Keeping one direction of a positive remainder for a sum of exponentials

A particle in three dimensions has H = −∇² + V with V = −36e^(−2r) + e^(−3r) (ħ²/2m = 1). E₀ is its lowest energy. Compare V with a solvable potential, then improve that bound by the Cauchy–Schwarz inequality.

Bounds are rounded outwards (lower ones down, upper ones up). Percentages come from the rounded numbers as printed.

The ground state has no node, so work among s states. On u = rψ, with u(0) = 0, H acts as −u″ + Vu. Put z = 1 − e^(−r) ∈ (0, 1), so that z′ = 1 − z and V = −35 + 69z − 33z² − z³.

With the Hulthén potential V₀ = −6/z, H₀ has levels eₙ = −(6 + (n + 1)²)²/(2n + 2)² while (n + 1)² < 6, and a continuum from −6. It has φ = z e^(−5r/2) at energy e₀ = −49/4 and a gap Δ = 6 above it. The remainder P = V − V₀ − 2 is nonnegative,
  z(V − V₀ − 2) = 6 − 37z + 69z² − 33z³ − z⁴ = (z − 1/3)²[(1 − z)(104/3 + z) + 23/72] + (841/72)(z − 37/87)² ≥ 0
and dropping it gives E₀ ≥ −49/4 + 2 = −41/4.

Keep instead P ≥ |Pφ⟩⟨Pφ|/⟨P⟩ and H₀ ≥ e₀ + Δ(1 − |φ⟩⟨φ|). Their sum exceeds e₀ by at least the lower eigenvalue δ of a 2 × 2 matrix on the span of φ and Pφ, with trace Δ + ⟨P²⟩/⟨P⟩ and determinant Δ⟨P⟩. Averaging over the normalized φ², ⟨zⁿ⁺¹⟩/⟨zⁿ⟩ = (n + 3)/(n + 8), so ⟨1/z²⟩ = 21, ⟨1/z⟩ = 7/2, ⟨z⟩ = 3/8, ⟨z²⟩ = 1/6, ⟨z³⟩ = 1/12, ⟨z⁴⟩ = 1/22, ⟨z⁵⟩ = 7/264 and ⟨z⁶⟩ = 7/429. Then
  ⟨P⟩ = ⟨6/z − 37 + 69z − 33z² − z³⟩ = 21 − 37 + 207/8 − 11/2 − 1/12 = 103/24
  ⟨P²⟩ = ⟨36/z² − 444/z + 2197 − 5502z + 7191z² − 4480z³ + 951z⁴ + 66z⁵ + z⁶⟩ = 756 − 1554 + 2197 − 8253/4 + 2397/2 − 1120/3 + 951/22 + 7/4 + 7/429 = 16061/78
  trace = 6 + (16061/78)/(103/24) = 72278/1339 and determinant = 103/4
so E₀ ≥ −41/4 + δ = −41/4 + 36139/1339 − √((36139/1339)² − 103/4) > −9.769. From above, φ itself gives E₀ ≤ −41/4 + 103/24 = −143/24 < −5.958.

Take u = (1 + 5z)φ with φ = z e^(−3r), so that u′/φ = 1/z + 6 − 25z. Averaging over the normalized φ², ⟨zⁿ⁺¹⟩/⟨zⁿ⟩ = (n + 3)/(n + 9), so ⟨1/z²⟩ = 28, ⟨1/z⟩ = 4, ⟨z⟩ = 1/3, ⟨z²⟩ = 2/15, ⟨z³⟩ = 2/33, ⟨z⁴⟩ = 1/33 and ⟨z⁵⟩ = 7/429. Then
  norm = ⟨1 + 10z + 25z²⟩ = 1 + 10/3 + 10/3 = 23/3
  kinetic = ⟨1/z² + 12/z − 14 − 300z + 625z²⟩ = 28 + 48 − 14 − 100 + 250/3 = 136/3
  potential = ⟨−35 − 281z − 218z² + 1394z³ − 835z⁴ − 25z⁵⟩ = −35 − 281/3 − 436/15 + 2788/33 − 835/33 − 175/429 = −70756/715
and E₀ ≤ (136/3 − 70756/715)/(23/3) < −6.994.

So −9.769 ≤ E₀ ≤ −6.994, a gap of 40% of the binding energy. Numerically (uncertified) E₀ ≈ −7.0043. On the same scale the lower bounds −10.250 and −9.769 miss it by 46% and 39%, and the upper bounds −5.958 and −6.994 by 15% and 0.15%. The projection recovers 15% of what dropping P lost.